Ising model on the stretched triangular lattice: how to share the energy among clusters

The infinite stretched triangular lattice consists of the integer points (x, y) with x + y even, with metric R² = x² + 5y². Each site has a spin σ = ±1, and H = Σ J σᵢσⱼ − Σ h σᵢ, counting each pair once, with couplings labelled by symmetry class.

class | R² | example | pairs per site
1 | 4 | (0,0) to (2,0) | 1
2 | 6 | (0,0) to (1,1) | 2

Bound the ground-state energy per site, E₀, for (J₁, J₂, h) = (5, 2, 10), (4, 1, 5) and (−10, 7, 6).

With spatial averages M = ⟨σ⟩ and C = ⟨σᵢσⱼ⟩, the energy per site is E = J₁C₁ + 2J₂C₂ − hM. If a cluster's energy ε averages to E over its symmetry images, then E₀ ≥ min ε. Equal shares divide each coefficient by the number of such terms in the cluster. Optimized shares, from a linear program, move weight between terms that are congruent under the lattice's symmetries. Consistent marginals also allow differences of congruent products that are not in H, which average to zero too. Every bound is checked exactly on all states. The clusters need not be nested, and a site's letter also stands for its value.

sites | cluster | terms in M, C₁, C₂ | states up to symmetry
4 | a (1,−1), b (0,0), c (2,0), d (1,1) | 4, 1, 4 | 9
5 | a (0,0), b (2,0), c (1,1), d (0,2), e (2,2) | 5, 2, 4 | 14
7 | a (0,0), b (2,0), c (−1,1), d (1,1), e (3,1), f (0,2), g (2,2) | 7, 4, 8 | 48
10 | a (−2,0), b (0,0), c (2,0), d (−3,1), e (−1,1), f (1,1), g (3,1), k (−2,2), l (0,2), m (2,2) | 10, 7, 12 | 312
12 | a (0,−2), b (2,−2), c (−1,−1), d (1,−1), e (3,−1), f (0,0), g (2,0), k (−1,1), l (1,1), m (3,1), o (0,2), p (2,2) | 12, 7, 16 | 1104

The 4-site cluster can be checked by hand. The table below lists its states up to symmetry, with their sums of the terms in M, C₁, C₂, and their energies.
For (5, 2, 10), equal shares for (M, C₁, C₂) are (−5/2, 5, 1), which gives ε₁ ≥ −10. Adding (11/6)(a + d) − (11/6)(b + c), which averages to 0, gives ε₁′ ≥ −19/3.
For (4, 1, 5), equal shares are (−5/4, 4, 1/2), which gives ε₂ ≥ −13/2. Adding (5/4)(a + d) − (5/4)(b + c), which averages to 0, gives ε₂′ ≥ −4.
For (−10, 7, 6), equal shares are (−3/2, −10, 7/2), which gives ε₃ ≥ −24.

abcd | sums of its terms | 2ε₁ | 3ε₁′ | 4ε₂ | ε₂′ | 2ε₃
++++ | 4, 1, 4 | −2 | −3 | 4 | 1 | −4
+++− | 2, 1, 0 | 0 | −11 | 6 | −1 | −26
++−+ | 2, −1, 0 | −20 | −19 | −26 | −4 | 14
++−− | 0, −1, 0 | −10 | −15 | −16 | −4 | 20
+−−+ | 0, 1, −4 | 2 | 25 | 8 | 7 | −48
+−−− | −2, 1, 0 | 20 | 41 | 26 | 9 | −14
−++− | 0, 1, −4 | 2 | −19 | 8 | −3 | −48
−+−− | −2, −1, 0 | 0 | −11 | −6 | −4 | 26
−−−− | −4, 1, 4 | 38 | 57 | 44 | 11 | 20

For (5, 2, 10), take σ = −1 only where x ≡ 0 mod 3 (3-site cell). Its moments (M, C₁, C₂) are (1/3, −1/3, −1/3), so E₀ ≤ −19/3. The table gives a lowest state of each cluster under equal shares, and its lower bounds. Gaps, in brackets, are relative to the ordering energy (a uniformly random configuration’s energy minus this one’s), 19/3. Consistent marginals gain nothing over optimized shares on these clusters.

sites | lowest state | equal | optimized
4 | ++−+ | −10 (58%) | −19/3
5 | +−++− | −7 (11%) | −19/3
7 | +++−+++ | −50/7 (13%) | −19/3
10 | +−++−+−+−+ | −7 (11%) | −19/3
12 | +++−++++−+++ | −155/21 (17%) | −19/3

So E₀ = −19/3. On 4 sites equal shares pick ++−+, which, averaged over the cluster's symmetries, gives ⟨b⟩ = 0 but ⟨a⟩ = 1, although these are congruent.

For (4, 1, 5), take σ = −1 only where x − y ≡ 0 mod 4 (2-site cell). Its moments are (0, −1, 0), so E₀ ≤ −4. Gaps, in brackets, are relative to the ordering energy, 4. Consistent marginals gain nothing over optimized shares on these clusters.

sites | lowest state | equal | optimized
4 | ++−+ | −13/2 (63%) | −4
5 | +−++− | −5 (25%) | −4
7 | +−+−++− | −33/7 (18%) | −4
10 | +−++−+−+−+ | −5 (25%) | −4
12 | +−+−++−+−++− | −29/6 (21%) | −4

So E₀ = −4.

For (−10, 7, 6), take σ = −1 only where x ≡ 0 mod 2 (2-site cell). Its moments are (0, 1, −1), so E₀ ≤ −24. Gaps, in brackets, are relative to the ordering energy, 24. Consistent marginals gain nothing over optimized shares on these clusters. An entry “same” repeats the bound to its left.

sites | lowest state | equal | optimized
4 | +−−+ | −24 | same
5 | ++−++ | −138/5 (15%) | −24
7 | ++−−−++ | −174/7 (3.6%) | −24
10 | +++−−−−+++ | −126/5 (5.0%) | −24
12 | ++−−−++−−−++ | −24 | same

So E₀ = −24. On 5 sites equal shares pick ++−++, which gives ⟨c⟩ = −1 but ⟨a⟩ = 1.

The linear programs for the two largest clusters took 0.2 s on 10 sites and 0.8 s on 12 sites.